Free energy of a spin-1 Heisenberg cluster of six sites

Quantum spins a, b, c, d, e, f of size 1 have H = ΣJ S·S′ = a·b + a·c + a·e + a·f + b·c + c·d + c·f + d·e. With ħ and Boltzmann's constant 1, bound F = −T ln Z at T = 2.

Bounds are rounded outwards (lower ones down, upper ones up), and the gaps between them come from the printed numbers.

There are 3⁶ = 729 states. With X = S(S + 1) = 2, the means mₙ of Hⁿ over them are m₁ = 0, m₂ = ΣJ²XX′/3 = (8×2²)/3 = 32/3 and, with two triangles, abc and acf, m₃ = (2/3)ΣΠ(JX) − ΣJ³XX′/6 = (2/3)(2×8) − 32/6 = 16/3. Exact integer traces give the next ones as 928/3, 10720/27, 343856/27, 2148160/81.

Adding angular momenta, a·(b + f) ≥ −3, c·(a + b + d + f) ≥ −5 and e·(a + d) ≥ −3, so H ≥ −11. Parallel spins give the ceiling 8.

Z/729 is the mean over the spectrum of φ(x) = exp(−(1/2)x), whose derivatives alternate in sign. A Gauss, Radau or Lobatto rule replaces the spectrum by a few weighted nodes with the same first K moments. It fixes none, one or both of those two ends as nodes, and the others are the roots of an orthogonal polynomial. By Hermite's remainder it overestimates Z if it has a node at −11, and otherwise underestimates it.
K = 2: Radau gives (32/395) φ(−11) + (363/395) φ(32/33) ≈ 19.82 + 0.57, so F ≥ −19.214.
   Radau gives (6/7) φ(−4/3) + (1/7) φ(8) ≈ 1.669 + 0.003, so F ≤ −14.211.
K = 3: Lobatto gives 0.03405 φ(−11) + 0.8668 φ(−14/29) + (695/7011) φ(8) ≈ 8.332 + 1.103 + 0.002, so F ≥ −17.673.
   Gauss, from the roots of 6x² − 3x − 64, gives 0.5382 φ((3 − √1545)/12) + 0.4618 φ((3 + √1545)/12) ≈ 2.443 + 0.079, so F ≤ −15.033.
K = 4: Radau, from the roots of 695x² − 1541x − 6256, gives 0.01220945 φ(−11) + 0.64409 φ(−2.0899) + 0.3437 φ(4.307) ≈ 2.9876 + 1.8313 + 0.0399, so F ≥ −16.345.
   Radau, from the roots of 37x² + 90x − 250, gives 0.344467 φ(−4.08605) + 0.60456 φ(1.6536) + (217/4257) φ(8) ≈ 2.6572 + 0.2645 + 0.0009, so F ≤ −15.328.
K = 5: Lobatto, from the roots of 29133x² + 27386x − 217834, gives 0.00517998 φ(−11) + 0.4454 φ(−3.245) + 0.50794 φ(2.305) + 0.041456 φ(8) ≈ 1.267 + 2.256 + 0.160 + 0.001, so F ≥ −15.792.
   Gauss, from the roots of 1953x³ − 1878x² − 55698x + 9616, gives 0.21107 φ(−4.9727) + 0.6254 φ(0.1718) + 0.1635 φ(5.762) ≈ 2.536 + 0.574 + 0.009, so F ≤ −15.458.
K = 6: Radau, from the roots of x³ − 2.8545x² − 24.322x + 21.963, gives 0.0022728 φ(−11) + 0.29476 φ(−4.194) + 0.57839 φ(0.8441) + 0.12458 φ(6.204) ≈ 0.556 + 2.400 + 0.379 + 0.006, so F ≥ −15.596.
   Radau, from the roots of x³ + 3.0431x² − 18.778x − 22.135, gives 0.13033 φ(−5.6673) + 0.54632 φ(−1.0601) + 0.2940 φ(3.684) + 0.02930 φ(8) ≈ 2.2166 + 0.9282 + 0.0466 + 0.0005, so F ≤ −15.504.

Twenty traces took 0.3 s. Gaps are relative to −T ln 729 − F, which is 2.34 at the last row's midpoint, and K = 11 is skipped.
K | F ≥ | F ≤ | gap
6 | −15.596 | −15.504 | 3.9%
7 | −15.538 | −15.516 | 0.94%
8 | −15.5255 | −15.5207 | 0.21%
9 | −15.52232 | −15.52147 | 0.036%
10 | −15.52184 | −15.52167 | 0.0073%
12 | −15.5217047 | −15.5217007 | 0.00017%
13 | −15.52170174 | −15.52170129 | 1.9×10⁻⁵%
For the lower bound at K = 6, the bond-by-bond floor −16 gives −15.758, and the floor −7.93 from a certified diagonalization gives −15.546.

The susceptibility has χT = tr M²e^(−H/T)/Z, with M = ΣSᶻ. The same rules bound that trace, on the spectrum weighted by M², and it is divided by the opposite bound on Z. The mean of M² over all states is ΣX/3 = 4, that of M²H is (2/9)ΣJXX′ = 64/9, and higher powers of H give 1568/27, 6880/27, 170240/81, 992416/81. With K = 12:
T | F ≥ | F ≤ | χT ≥ | χT ≤
8 | −53.384 | −53.383 | 3.227 | 3.228
4 | −27.629 | −27.628 | 2.658 | 2.659
2 | −15.522 | −15.521 | 1.936 | 1.937
1 | −10.481 | −10.477 | 1.29 | 1.31
1/2 | −9.11 | −8.71 | 0.40 | 2.77